Delsarte–Yudin and Cohn–Woo three-point bounds for 76 particles on the sphere S¹³ with the Riesz repulsion 1/r⁴

N = 76 classical particles lie on the unit sphere in ℝ¹⁴, and r is the chord between two. The energy E sums 1/r⁴ over all 2850 pairs, and E₀ is its minimum.

Bounds are rounded outwards (lower ones down, upper ones up). The percentages that pairs and triples leave or close come from the printed bounds.

With t = x·y = 1 − r²/2, a pair has f(t) = 1/(2 − 2t)². The zonal polynomials of S¹³ are P₁ = t, P₂ = (14t² − 1)/13, P₃ = (16t³ − 3t)/13, P₄ = (96t⁴ − 32t² + 1)/65, … By the addition theorem, each structure factor S_k = 1 + (1/38) Σ_pairs P_k(t) is a sum of squares. For h = Σ c_k P_k,
E = 2888 c₀ − 38 h(1) + Σ_pairs (f − h) + 38 Σ_(k≥1) c_k S_k,
so E₀ ≥ 2888 c₀ − 38 h(1) if h ≤ f and c₁, c₂, … ≥ 0.

Where should h touch f? The uniform moments are ⟨t^j⟩ = 0, 1/14, 0, 3/224, … If S₁ to S_m vanished, a particle's 75 partners would have Σ t^j = 76⟨t^j⟩ − 1 = −1, 31/7, −1, 1/56, … up to j = m. Rule m, the Gauss or Radau quadrature for these sums, puts w partners at each root t of a polynomial. As f's derivatives are nonnegative, its Hermite interpolant there is an h ≤ f. Each has c_k ≥ 0, and proves E₀ ≥ 38 Σ w f. The last column is the rule's own 1 + Σ w P_(m+1)(t), which no real configuration can make negative. All entries are calculated from the unrounded t and w.
m | polynomial | t (w) | f(t) | lower bound | S_(m+1)
1 | 75t + 1 | −0.013 (75) | 0.2435 | 693 | −4.8
2 | (t + 1)(259t − 12) | −1 (4.28), 0.046 (70.72) | 0.06250, 0.2749 | 748.8 | −4.0
3 | 427t² + 91t − 24 | −0.366 (24.05), 0.153 (50.95) | 0.1339, 0.3488 | 797.62 | 0.66
At m = 4 the rule needs w = −1.0 at t = −1. Rule 3 has S₅ = 1.6, S₆ = 1.1, S₇ = 0.76, S₈ = 0.97, S₉ = 1.1, and nothing negative up to k = 16, so by duality those degrees add nothing.

For an explicit h of degree 3, round the nodes to −0.35, −0.35, 0.15, 0.15 (doubled where h is tangent). Calculated unrounded and shown to 5 decimals, f's divided differences are
order 0: 0.13717, 0.13717, 0.34602, 0.34602
order 1: 0.20322, 0.41769, 0.81417
order 2: 0.42894, 0.79295
order 3: 0.72801
h = 0.13717 + 0.20322(t + 0.35) + 0.42894(t + 0.35)² + 0.72801(t + 0.35)²(t − 0.15)
= 0.24747 + 0.51622t + 0.82935t² + 0.72801t³
= 0.30671 + 0.65272 P₁ + 0.77011 P₂ + 0.5915 P₃.
Here f − h = (t + 0.35)²(t − 0.15)² f⁽⁴⁾(ξ)/24 ≥ 0, h(1) = 2.32104 and E₀ ≥ 797.5.

Could real particles follow rule 3? Call its shells A, B. The polynomials ℓ_a = Σ ℓ_ak P_k that are 1 on shell a and 0 on the others are 0.295 − 1.9236 P₁, 0.705 + 1.9236 P₁. Sums of their products would be uniform averages, so a pair in shell c, at t, would carry 76 Σ ℓ_ak ℓ_bk P_k(t)/n_k − ℓ_a(1)δ_bc − ℓ_b(1)δ_ac triangles with the other sides a and b, where n_k = 1, 14 counts harmonics. The table uses the unrounded t and ℓ.
ab on c | Gram determinant | count
AA on A | 0.499 | 2.51
AB on A | 0.749 | 20.54
BB on A | 0.801 | 30.41
AA on B | 0.749 | 9.696
AB on B | 0.801 | 14.355
BB on B | 0.937 | 35.595
The counts aren't all integers. About one particle, each of its B partners would see others at azimuthal cosines −0.399 (×14.355), 0.133 (×35.595), so (from the unrounded values) their structure factors on S¹² would start 0, 0, 0.21, 0.9, 1.47, 1.02.

For three distinct particles x, y, z let u = x·y, v = x·z, p = y·z − uv and q = (1 − u²)(1 − v²). The zonal polynomials of the azimuths about x become Q₀ = 1, Q₁ = p, Q₂ = (13p² − q)/12, Q₃ = (5p³ − pq)/4, Q₄ = (85p⁴ − 30p²q + q²)/56, Q₅ = (323p⁵ − 170p³q + 15pq²)/168, … Averaged over triples, M_k[i, j] = 74⟨u^i v^j Q_k⟩ + ⟨u^(i+j) (1 − u²)^k⟩ is positive semidefinite, by the same addition theorem, and the Gram determinant requires q ≥ p². A semidefinite program adds this up to total degree D, and interval arithmetic verifies its bound.
D | moments | nearest shells t (w) with w > 0.06, uncertified | lower bound | seconds
6 | 22 | −0.37 (24.1), 0.15 (50.9) | no gain | 0.3
8 | 40 | −0.37 (24.1), 0.15 (50.9) | no gain | 0.4
10 | 66 | −0.37 (24.1), 0.15 (50.9) | no gain | 0.8
12 | 101 | −0.37 (24.1), 0.15 (50.9) | no gain | 1.9

The best of 1000 numerical descents has, numerically, 26 kinds of site, with t from −0.536 to 0.276. Its verified energy gives 797.62 ≤ E₀ ≤ 800.74. Random positions average 950.0, so the correlation energy (the amount that the upper bound saves) is 149.3. Pairs alone leave 2.1% of the correlation energy. Triples close 0% of that at D = 6, 0% at D = 8, 0% at D = 10 and 0% at D = 12, leaving 2.1%.